⁸⁹Ru in the p1/2–g9/2 shell model with a quadrupole force, spin 5/2

⁸⁹Ru is modelled as six protons and seven neutrons outside an inert ⁷⁶Sr core, in the finite basis of the orbits 1p1/2 and 0g9/2 at ε = 0 and 0.9 MeV. They interact only through the force −0.05 MeV·(r₁r₂/b²)² P₂(cos θ₁₂) between distinct nucleons, for oscillator orbitals of length b. Bound E, the lowest of the 2,383 levels with spin I = 5/2 and either parity.

After allowing for any numerical error, bounds are rounded outwards (lower ones down, upper ones up). Gaps come from the printed numbers.

Diagonal elements of the interaction V, in MeV:
p1/2–p1/2, J = 0, 1: 0, 0
p1/2–g9/2, J = 4, 5: 0, 0 (T = 0) and 0, 0 (T = 1)
g9/2–g9/2, J = 0…9: −0.367, −0.322, −0.239, −0.128, −0.006, 0.106, 0.178, 0.178, 0.067, −0.200
Between J = 0 pairs in p1/2, g9/2, V ≈ [0, 0; 0, −0.367].

Average over all determinants of protons (p1/2)² (g9/2)⁴, neutrons (p1/2)² (g9/2)⁵. Pair counts times means of the unrounded V, isospin 0 then 1, are 11·(−0.0333) + 25·0.0407 for g9/2–g9/2, with a mean of 0 for the other 42 pairs. With Σε = 8.1, this centroid, taken without regard to spin, is 8.75.

H is the sum over 78 pairs of V + (ε₁ + ε₂)/12, whose lowest eigenvalues, with their (J, T), are at least −0.217 (0⁺, 1), −0.173 (1⁺, 0), −0.089 (2⁺, 1) and −0.051 (9⁺, 0). So E ≥ 78·(−0.217) ≥ −16.93. By Sasaki's bound one pair state holds at most (13 − 1)/2 = 6 pairs, so filling the multiplets gives E ≥ 18·(−0.217) + 18·(−0.173) + 42·(−0.089) ≥ −10.76.

Minimizing ⟨H⟩ over two-body density matrices that obey necessary conditions gives a lower bound. Coupled to good angular momentum, the matrix has 18 entries, with ⟨I²⟩ = 35/4 (which fixes the spin only on average) and ⟨T²⟩ ≥ 3/4. D, Q and G require ⟨O†O⟩ ≥ 0 for O = aa, a†a† and a†a, and T1 and T2 require ⟨O†O + OO†⟩ ≥ 0 for a†a†a† and a†a†a, in blocks labelled by the rank, parity and isospin of O. Where a row's optimum clearly violates a block not yet imposed, one is named.
conditions | blocks, largest size | E ≥ | gap | violated eigenvalue | time
D | 14, 2 | −6.07 | 505% | G(1⁺, 0): −14 | 10 ms
DQ | 28, 2 | −2.40 | 355% | G(1⁺, 0): −2.3 | 20 ms
DG | 38, 2 | 4.34 | 80% | Q(1⁺, 0): −0.013 | 30 ms
DQG | 52, 2 | 4.34 | 80% | T2(3/2⁺, 1/2): −0.31 | 30 ms
+T1 | 93, 5 | 5.56 | 30% | T2(11/2⁺, 1/2): −0.099 | 60 ms
+T2 | 140, 16 | 5.88 | 17% | – | 0.2 s
From above, diagonalization in the better parity sector (20,110 states, 3 s) gives 6.30. So 5.88 ≤ E ≤ 6.30 MeV, with the lower bound from the +T2 row, whose own certificate isn't printed. Gaps to that upper bound are shares of 2.45 MeV, the trial state's gain below the centroid.

In the trial state, the DQG certificate's squares make up its gap of 1.96 MeV (G 69%, D 31%). Of its 24 G blocks, these matter most. Listed, from unrounded values, are the lowest eigenvalue at the DQ optimum, the MeV lost if the block is dropped, and its squares' value in the trial state.
block | eigenvalue | loss | value
(3⁺, 0) | −1.76 | 0.69 | 0.41
(1⁺, 1) | −1.57 | 0.55 | 0.24
(2⁺, 1) | 0.26 | 0.17 | 0.31
(4⁺, 0) | 2.64 | 0.14 | 0.27
(9⁺, 0) | −1.82 | 0.011 | 0.11

The orbits' occupations (uncertified), and the number of pairs in the fullest J = 0 isotriplet:
optimum | p1/2 | g9/2 | pairs
DQ | 3.00 | 10.00 | 23.22
DQG | 4.00 | 9.00 | 3.00
+T1 | 4.00 | 9.00 | 3.00
+T2 | 4.00 | 9.00 | 3.00
diagonalization | 4.00 | 9.00 | 3.00

With ⟨H⟩ ≤ 6.3 added, the last rung proves that the lowest state has, on average, 3.59 to 4.00 nucleons in p1/2 and 8.99 to 9.41 in g9/2.